Ground-state conditions that use the Hamiltonian: 6 electrons in 5 orbitals of AsO⁺ at 1.49 Å

AsO⁺, with its nuclei 1.49 Å apart along z. We keep 6 electrons in 5 localized RHF/def2-TZVP orbitals, and freeze the other 34. Filled in the mean field: 1 = σ(As–O), 2 = πx(As–O), 3 = πy(As–O). Empty: 4 = πx*(As–O), 5 = σ*(As–O).

H = Σ h_pq E_pq + ½ Σ (pq|rs)(E_pq E_rs − δ_qr E_ps), where E_pq = a_p†a_q + b_p†b_q, and a and b annihilate up and down electrons. Our bounds are for this finite model, defined by these rounded integrals, with h_pq = h_qp, (pq|rs) = (qp|rs) = (rs|pq) and all others zero. All energies are in millihartree.
h11 = −4741, h22 = −3713, h33 = −3713, h44 = −2520, h55 = −2602, h15 = 629, h24 = 626
(11|11) = 875, (11|22) = 641, (11|33) = 641, (11|44) = 424, (11|55) = 543, (22|22) = 610, (22|33) = 556, (22|44) = 404, (22|55) = 444, (33|33) = 610, (33|44) = 378, (33|55) = 444, (44|44) = 385, (44|55) = 366, (55|55) = 420
(12|12) = 86, (13|13) = 86, (14|14) = 16, (15|15) = 115, (23|23) = 27, (24|24) = 108, (25|25) = 26, (34|34) = 10, (35|35) = 26, (45|45) = 25
(11|15) = −170, (11|24) = −131, (22|15) = −120, (22|24) = −144, (33|15) = −120, (33|24) = −126, (44|15) = −25, (44|24) = −17, (55|15) = −65, (55|24) = −47
(12|14) = −23, (12|25) = −11, (12|45) = 35, (13|35) = −11, (14|25) = 17, (14|45) = −3, (15|24) = 84, (23|34) = −9, (25|45) = 4

We want to raise a lower bound on the energy E of the lowest singlet by using that it is an eigenstate, and not just any state. The variational 2-RDM (two-electron reduced density matrix) lower bound, or bootstrap, is a semidefinite program. Its unknowns are the one- and two-body moments (expectation values), and it minimizes ⟨H⟩ under conditions that the true state meets. The moments that it finds, the minimizer, need not be those of any state. They can be taken real, and averaged over spin rotations and the changes of orbitals' signs that leave H unchanged. They obey the sum rules ⟨N⟩ = 6, ⟨E_pq N⟩ = 6⟨E_pq⟩ and ⟨S²⟩ = 0, with ⟨b_p†a_q S₊⟩ = 0 since S₊ = Σ a_p†b_p annihilates a singlet. The usual conditions are ⟨O†O⟩ ≥ 0 for every O that removes two electrons (the P condition), adds two (Q) or moves one (G), and each splits into a singlet and a triplet block by the spin of O. We first tried the removal, attachment and spin-flip conditions below on top of P, Q and G, with thresholds just under the exact ones, but together they closed under 1% of the gap. So, to give them more to do, we start with G alone. At each step we try further conditions, going on to larger ones, up to a limit, if none gains much. We shortlist them by their results, and from that list keep the cheapest that gains at least two thirds as much as the best.

For orbital 1, say, α1 = a1†a1, β1 = b1†b1, α1′ = 1 − α1, n1 = E11, m1 = 2 − n1, S1 is its spin, and z1, s1 and d1 project on zero, single and double occupation. A configuration lists the number of electrons in each orbital. The upper bound comes from a trial state, here the lowest singlet eigenvector, at −15319.967. Its main configurations, with their weights rounded down, are 22200 96.2%, 20220 2.1%, 11211 0.68%, 21210 0.62%, 02202 0.16%, 20202 0.03%. Numbers are computed in floating point unless they are called proved. Proved bounds are rounded outwards. Unproved energies and gains can be off by 1 in their last digit, as we round them so that they add up. Working uses the printed numbers, an expectation value given without working uses the unrounded moments, and a 0 may be a small number rounded.

Erdahl's T1 condition is ⟨O†O + OO†⟩ ≥ 0 for any sum O of products of three annihilators. The three-body terms cancel.
If O takes the state into sectors whose energies are all at least E + Δ, then ⟨O†[H, O]⟩ ≥ Δ⟨O†O⟩. With O a combination of single annihilators (removal) or creators (attachment), this is a matrix condition on the two-body moments, as in the extended Koopmans theorem. For spin flips, O is a combination of the a_p†b_q, and we add the same inequality for O†, which cancels the three-body terms.

We need proved thresholds Δ. The trial state proves E ≤ −15319.967, and P, Q, G and all of T1 prove these bounds on the neighbouring sectors, all rounded outwards.
Removing an electron gives a doublet, at least −14529.133. So removal energies are at least −14529.133 − (−15319.967) ≥ 790.
Adding an electron gives a doublet, at least −15543.944. So attachment energies are at least −15543.944 − (−15319.967) ≥ −224.
Flipping a spin gives a triplet, at least −15127.294. So spin-flip energies are at least −15127.294 − (−15319.967) ≥ 192.

Step 1. G alone gives −15324.526, which leaves a gap of 4.559. We show a few of the moments, rounded, in units of 10⁻⁴. We mostly pick ones that differ a lot from the trial state's, or that a test below depends on.
moment | meaning | trial state | minimizer
m3 | holes in πy(As–O) | 9 | 69
n5 | electrons in σ*(As–O) | 121 | 199
m1m3 | holes in σ(As–O) times holes in πy(As–O) | 0 | 115
m3n5 | holes in πy(As–O) times electrons in σ*(As–O) | 14 | 192
S3·S4 | spin correlation of πy(As–O) and πx*(As–O) | 0 | −10
E51² | a pair from σ(As–O) to σ*(As–O) | −807 | −1186
E53² | a pair from πy(As–O) to σ*(As–O) | −368 | −1379
Against the trial state, the minimizer changes the terms of H that move no electrons by +6.59. Among the others, it saves most on moving a pair from σ(As–O) to σ*(As–O) (−4.37), then a pair from πy(As–O) to σ*(As–O) (−2.63), then a pair from πx(As–O) to πx*(As–O) (−2.00).
With K = n4 + n5 electrons excited, ⟨K(K − 1)⟩/⟨K⟩ would be 1 for double excitations alone. It is 0.93 in the trial state and 1.22 in the minimizer, whose excitations come in larger bunches.

The largest Δ at which each condition holds in the trial state is 802 for removal, −223 for attachment and 194 for spin flips, and in the minimizer 800, −221 and −10. That leaves out the eigenvectors of the right-hand side's matrix with eigenvalues under 0.0001.

At each step we search separately for broken removal, attachment and spin-flip inequalities, and reserve up to two numbered tests for them in this step, and up to one in each later step, even if other kinds of test promise more. To find the other numbered tests, we scan thousands of simple inequalities at the minimizer, and pick a few that it breaks, favouring short ones with a large estimated gain.

(1) This tests the energy of flipping a spin in πy(As–O), with O = a3†b3. We write out the commutator's largest terms, with the moments as plain numbers, and add the others last.
⟨[O†, [H, O]]⟩ = ⟨−12 E42m3 + (80/3) S3·S4 + 72 S2·S3 + 24 E43E32 + (688/3) S1·S3 + (88/3) E53E31 − (44/3) E51m3 + …⟩ = −12(−0.003) + (80/3)(−0.001) + 72(−0.0003) + 24(−0.0003) + (688/3)(0) + (88/3)(0.0001) − (44/3)(0.0002) + 0 ≈ −0.02
⟨O†O + OO†⟩ = ⟨m3 − 2 z3⟩ = 0.0018
With Δ = 192, ⟨[O†, [H, O]]⟩ − Δ⟨O†O + OO†⟩ = −0.02 − 192(0.0018) ≈ −0.37, which is impossible. The trial state gives 0.

T2 is like T1, but for products of a creator followed by two annihilators.
(2) This tests the amplitude for moving a pair from πy(As–O) to σ*(As–O) with the T2 operators u = a3†a1a5, v = b1†b3a5 and w = b5†a1b3, writing (u,v) for ⟨u†v + vu†⟩.
(u,u) = ⟨α1α3′α5 + α1′α3α5′⟩ = ⟨½ m1 − ¼ m1m3 − ¼ m1n5 + ¼ m3n5 − ⅓ S1·S3 + ⅓ S1·S5 − ⅓ S3·S5⟩ = ½(94) − ¼(115) − ¼(204) + ¼(192) − ⅓(0) + ⅓(−43) − ⅓(0) ≈ 0.9
(v,v) = ⟨β1′β3α5 + β1β3′α5′⟩ = ⟨½ m3 − ¼ m1m3 + ¼ m1n5 − ¼ m3n5 − ⅓ S1·S3 + ⅓ S1·S5 − ⅓ S3·S5⟩ = ½(69) − ¼(115) + ¼(204) − ¼(192) − ⅓(0) + ⅓(−43) − ⅓(0) ≈ −5.6, which is already impossible
(w,w) = ⟨α1β3β5′ + α1′β3′β5⟩ = ⟨1 − ½ m1 − ½ m3 − ½ n5 + ¼ m1m3 + ¼ m1n5 + ¼ m3n5 − ⅓ S1·S3 + ⅓ S1·S5 − ⅓ S3·S5⟩ = 10000 − ½(94) − ½(69) − ½(199) + ¼(115) + ¼(204) + ¼(192) − ⅓(0) + ⅓(−43) − ⅓(0) ≈ 9932
(u,v) = ⟨a3†b3†b1a1⟩ = ⟨½ E31²⟩ = ½(−20) = −10
(u,w) = ⟨a5†b5†b3a3⟩ = ⟨½ E53²⟩ = ½(−1379) = −689.5
(v,w) = ⟨a5†b5†b1a1⟩ = ⟨½ E51²⟩ = ½(−1186) = −593
For O = 12u + 11v + w, (O,O) = 144(0.9) + 121(−5.6) + 9932 + 264(−10) + 24(−689.5) + 22(−593) = −22850, which is impossible. The trial state gives 1961.

Braces limit O to some orbitals.
A condition's cost is its number of Lagrange multipliers: one for an equation or inequality, and r(r + 1)/2 for each spin block with r rows, which makes 1000 for P, Q and G. Its least eigenvalue is that of its matrix at the current minimizer, in the moments' units, with a row for each distinct product of operators. Its gain is the rise in the bound when we add it and solve again.
To search for good orbitals for a type of condition, we estimate the gains of many choices, solve with up to three of the most promising, and list the best. Other candidates may just take the orbitals of a numbered test. In all we solve with 12 conditions, and list 10.
condition | cost | least eigenvalue | gain
(1) alone | 1 | – | 0.044
T1 on {1,2} | 3 | 9584 | 0.000
(2) with any coefficients | 6 | −95 | 2.084
attachment energies ≥ −224 | 15 | – | 0.000
removal energies ≥ 790 | 15 | – | 0.000
triplet P | 55 | −3.3 | 0.008
triplet Q | 55 | −19 | 1.296
singlet P | 120 | −47 | 0.608
singlet Q | 120 | −228 | 3.160
spin-flip energies ≥ 192 | 325 | – | 0.741
We keep singlet Q, and the gap falls to 1.399.

Step 2.
moment | meaning | trial state | minimizer
m3 | holes in πy(As–O) | 9 | 31
m1n5 | holes in σ(As–O) times electrons in σ*(As–O) | 141 | 163
m3n4 | holes in πy(As–O) times electrons in πx*(As–O) | 4 | 54
S3·S4 | spin correlation of πy(As–O) and πx*(As–O) | 0 | −12
E51² | a pair from σ(As–O) to σ*(As–O) | −807 | −934

(3) X = n5 − m1, the electrons in σ(As–O) and σ*(As–O) less 2, takes integer values, so X² ≥ X.
⟨X⟩ = ⟨n5 − m1⟩ = 130 − 103 = 27
⟨X²⟩ = ⟨m1 + n5 + 2 z1 + 2 d5 − 2 m1n5⟩ = 103 + 130 + 2(23) + 2(26) − 2(163) = 5
⟨½X(X − 1)⟩ = ½(5) − ½(27) = −11, which is impossible. The trial state gives 7.9.

(4) The spin of πx*(As–O) can couple to πy(As–O) only while that holds one electron, and S3·S4 is −¾ in a singlet and ¼ in a triplet. So S3·S4 ≥ −¾ s3.
⟨¾ s3 + S3·S4⟩ = ¾(8) + (−12) = −6, which is impossible. The trial state gives 0.

We can ask that a few orbitals have a positive reduced density matrix, with only the electron numbers and spins that the other orbitals can complete. Its higher moments are new unknowns, shared with any other condition on those orbitals. The stability condition is ⟨[O†, [H, O]]⟩ ≥ 0 for every combination O of the E_pq, which keeps N and S and so can't lower the energy. A density matrix has a row for each allowed state. Higher moments are chosen to make the least eigenvalue as large as possible, even where kept conditions share them.
We solve with 17 conditions, and list 12. From a long list like this one we also drop some at random, but never the best of all.
condition | cost | least eigenvalue | gain
(4) alone | 1 | – | 0.117
(2) with any coefficients | 6 | −11 | 0.376
(3) for every choice of orbitals | 10 | – | 0.148
attachment energies ≥ −224 | 15 | – | 0.000
density matrix of {1,5} | 15 | −1.3 | 0.210
removal energies ≥ 790 | 15 | – | 0.000
(4) for every choice of orbitals | 20 | – | 0.146
triplet P | 55 | 4.9 | 0.000
triplet Q | 55 | −5.8 | 0.421
singlet P | 120 | −32 | 0.256
spin-flip energies ≥ 192 | 325 | – | 0.055
stability condition | 325 | – | 0.000
We keep (2) with any coefficients, and the gap falls to 1.023.

Step 3.
moment | meaning | trial state | minimizer
n4 | electrons in πx*(As–O) | 572 | 599
z3 | πy(As–O) empty | 4 | 8
m2n4 | holes in πx(As–O) times electrons in πx*(As–O) | 1008 | 1069
S3·S4 | spin correlation of πy(As–O) and πx*(As–O) | 0 | −5
E51² | a pair from σ(As–O) to σ*(As–O) | −807 | −916

(5) The spin of πy(As–O) can't pair fully with πx*(As–O) and σ*(As–O) at once. They have spin j ≤ 1, and its product with a spin ½ is at least −(j + 1)/2. So S3·(S4 + S5) ≥ −s3.
⟨s3 + S3·S4 + S3·S5⟩ = 1 + (−5) + 1 = −3, which is impossible. The trial state gives 0.

Three sets in braces give the orbitals for each of O's three factors. Doublet or quartet limits O to that spin.
We solve with 23 conditions, and list 12.
condition | cost | least eigenvalue | gain
(5) alone | 1 | – | 0.034
T1 on {2,4} | 3 | −2.4 | 0.010
attachment energies ≥ −224 | 15 | – | 0.000
removal energies ≥ 790 | 15 | – | 0.000
T1 on {3}{1,2}{4,5} | 46 | −3.6 | 0.141
triplet Q | 55 | −3.6 | 0.141
triplet P | 55 | 0.21 | 0.000
T2 on {2,5}†{4}{2,4,5} | 65 | −7.4 | 0.185
singlet P | 120 | −16 | 0.116
T1 on {1,2}{3,4}{3,4,5} | 157 | −7.8 | 0.223
quartet T2 on {1,4,5}†{1,4,5}{2,4,5} | 171 | −6.8 | 0.595
spin-flip energies ≥ 192 | 325 | – | 0.006
We keep quartet T2 on {1,4,5}†{1,4,5}{2,4,5}, and the gap falls to 0.428.

Step 4. The unit is now 10⁻⁵.
moment | meaning | trial state | minimizer
m3 | holes in πy(As–O) | 87 | 152
z3 | πy(As–O) empty | 43 | 73
m2n4 | holes in πx(As–O) times electrons in πx*(As–O) | 10081 | 10313
m3n4 | holes in πy(As–O) times electrons in πx*(As–O) | 37 | 197
E42² | a pair from πx(As–O) to πx*(As–O) | −28834 | −29156
Against the trial state, the minimizer changes the terms of H that move no electrons by +1.00. Among the others, it saves most on moving a pair from πx(As–O) to πx*(As–O) (−0.35), then a pair from πy(As–O) to σ*(As–O) (−0.29), then a pair from σ(As–O) to σ*(As–O) (−0.25).

(6) W = S1·S3 − 3 S2·S3 vanishes unless πy(As–O) has an unpaired electron. If only orbital 1 has one too, W ≥ −¾, and if only 2 has, W ≥ −¾. If both have, W is −½ in the quartet and ½ ± ½√13 in the doublets. So, rounding down, W ≥ −(11/8) s3.
⟨(11/8) s3 + S1·S3 − 3 S2·S3⟩ = (11/8)(6) + (−4) − 3(16) ≈ −44, which is impossible. The trial state gives 0.

(7) This tests the amplitude for moving two electrons from πx(As–O) and πx*(As–O) to σ(As–O) and σ*(As–O) with the Q operators u = b1†b5† and v = b2†b4†.
⟨u†u⟩ = ⟨β1′β5′⟩ = ⟨½ m1 − ¼ m1n5 + ⅓ S1·S5⟩ = ½(1093) − ¼(1450) + ⅓(−490) ≈ 20.7
⟨v†v⟩ = ⟨β2′β4′⟩ = ⟨½ m2 − ¼ m2n4 + ⅓ S2·S4⟩ = ½(5854) − ¼(10313) + ⅓(−919) ≈ 42
⟨u†v⟩ = ⟨b1†b5†b4b2⟩ = ⟨⅙ E12E54 − ⅙ E52E14⟩ = ⅙(−275) − ⅙(−86) = −31.5
For O = 3u + 2v, ⟨O†O⟩ = 9(20.7) + 4(42) + 12(−31.5) = −23.7, which is impossible. The trial state gives 26.5. Mixing in 23.7/50.2 ≈ 47% of the trial state would repair it, so alone it can close at most that much of the gap.

We solve with 28 conditions, and list 14.
condition | cost | least eigenvalue | gain
(7) alone | 1 | – | 0.003
(6) alone | 1 | – | 0.025
removal energies ≥ 790 | 15 | – | 0.000
attachment energies ≥ −224 | 15 | – | 0.000
triplet P | 55 | 32 | 0.000
triplet Q | 55 | −1.8 | 0.003
(7) for every choice of orbitals | 60 | – | 0.003
(6) for every choice of orbitals | 60 | – | 0.028
singlet P | 120 | −86 | 0.107
T1 on {1,2}{3,4}{3,4,5} | 157 | −1.8 | 0.003
T1 on {1,2,3,5} | 220 | −38 | 0.091
spin-flip energies ≥ 192 | 325 | – | 0.005
quartet T2 on {1,2,3,5}†{1,3,4,5}{2,3,4,5} | 820 | −29 | 0.134
all of T1 | 875 | −86 | 0.172
The last addition has cut the gain of triplet Q from 0.141 to 0.003. We keep quartet T2 on {1,2,3,5}†{1,3,4,5}{2,3,4,5}, and the gap falls to 0.294.

Step 5.
moment | meaning | trial state | minimizer
m3 | holes in πy(As–O) | 87 | 114
n4 | electrons in πx*(As–O) | 5715 | 5800
E42m3 | an electron from πx(As–O) to πx*(As–O), times holes in πy(As–O) | −4 | −60
E43E32 | electrons from πy(As–O) to πx*(As–O) and from πx(As–O) to πy(As–O) | −2 | −32
E51E42 | electrons from σ(As–O) to σ*(As–O) and from πx(As–O) to πx*(As–O) | −15306 | −15533

(8) This tests the amplitude for moving an electron from πx(As–O) to πx*(As–O) with the Q operators u = b2†b3† and v = b3†b4†.
⟨u†u⟩ = ⟨β2′β3′⟩ = ⟨¼ m2m3 + ⅓ S2·S3⟩ = ¼(15) + ⅓(−1) ≈ 3.4
⟨v†v⟩ = ⟨β3′β4′⟩ = ⟨½ m3 − ¼ m3n4 + ⅓ S3·S4⟩ = ½(114) − ¼(73) + ⅓(−1) ≈ 38
⟨u†v⟩ = ⟨b4†b2β3′⟩ = ⟨⅙ E42m3 + ⅙ E43E32⟩ = ⅙(−60) + ⅙(−32) ≈ −15.3
For O = 3u + v, ⟨O†O⟩ = 9(3.4) + 38 + 6(−15.3) = −23.2, which is impossible. The trial state gives 34.

We solve with 13 conditions, and list 10.
condition | cost | least eigenvalue | gain
attachment energies ≥ −224 | 15 | – | 0.000
removal energies ≥ 790 | 15 | – | 0.000
triplet P | 55 | 1.6 | 0.000
triplet Q | 55 | −2.5 | 0.004
density matrix of {2,3,4} | 91 | −0.43 | 0.006
singlet P | 120 | −64 | 0.041
T1 on {1,2,4,5} | 220 | −15 | 0.018
spin-flip energies ≥ 192 | 325 | – | 0.004
density matrix of {1,2,4,5} | 475 | −3.3 | 0.252
all of T1 | 875 | −53 | 0.060
We keep the density matrix of {1,2,4,5}, and the gap falls to 0.042.

How much does the threshold matter? The least spin-flip energy, from the sectors' lowest eigenvalues, is 193.7. We impose the spin-flip condition with several thresholds, valid or not.
Δ | bound at the start | with our other additions
142 | −15324.483 | −15320.009
192 | −15323.785 | −15320.009
198 | −15323.457 | −15319.967
223 | −15313.725 | −15310.289
293 | over 100 above the trial state | over 100 above the trial state
From Δ = 223 on, a result lies above the trial state's −15319.967. So a threshold that is only guessed can give a false bound.

T2′ extends T2 by letting each of its two squares add its own single annihilators, on any of the same orbitals, to O.
Our five additions cost 1592. Leaving out each addition in turn would lose 0.195, 0.000, 0.000, 0.000 and 0.252. So quartet T2 on {1,2,3,5}†{1,3,4,5}{2,3,4,5}, for one, could now be dropped. For comparison, P, Q and G leave 0.603 alone, or 0.005 with all of T2′.

For the conditions that we kept, the Lagrange multipliers write H as a constant plus terms with nonnegative expectation values (a sum-of-squares certificate, too long to print). Rounding them and the trial state, checking in exact arithmetic and rounding the result outwards proves −15320.010 ≤ E ≤ −15319.967.
Evaluating the certificate in the trial state shows where the remaining gap is, rounded so as to add up: 0.012 in G, 0.003 in singlet Q, 0.003 in quartet T2 on {1,4,5}†{1,4,5}{2,4,5}, 0.002 in quartet T2 on {1,2,3,5}†{1,3,4,5}{2,3,4,5} and 0.022 in the density matrix of {1,2,4,5}. The other condition has under 0.001.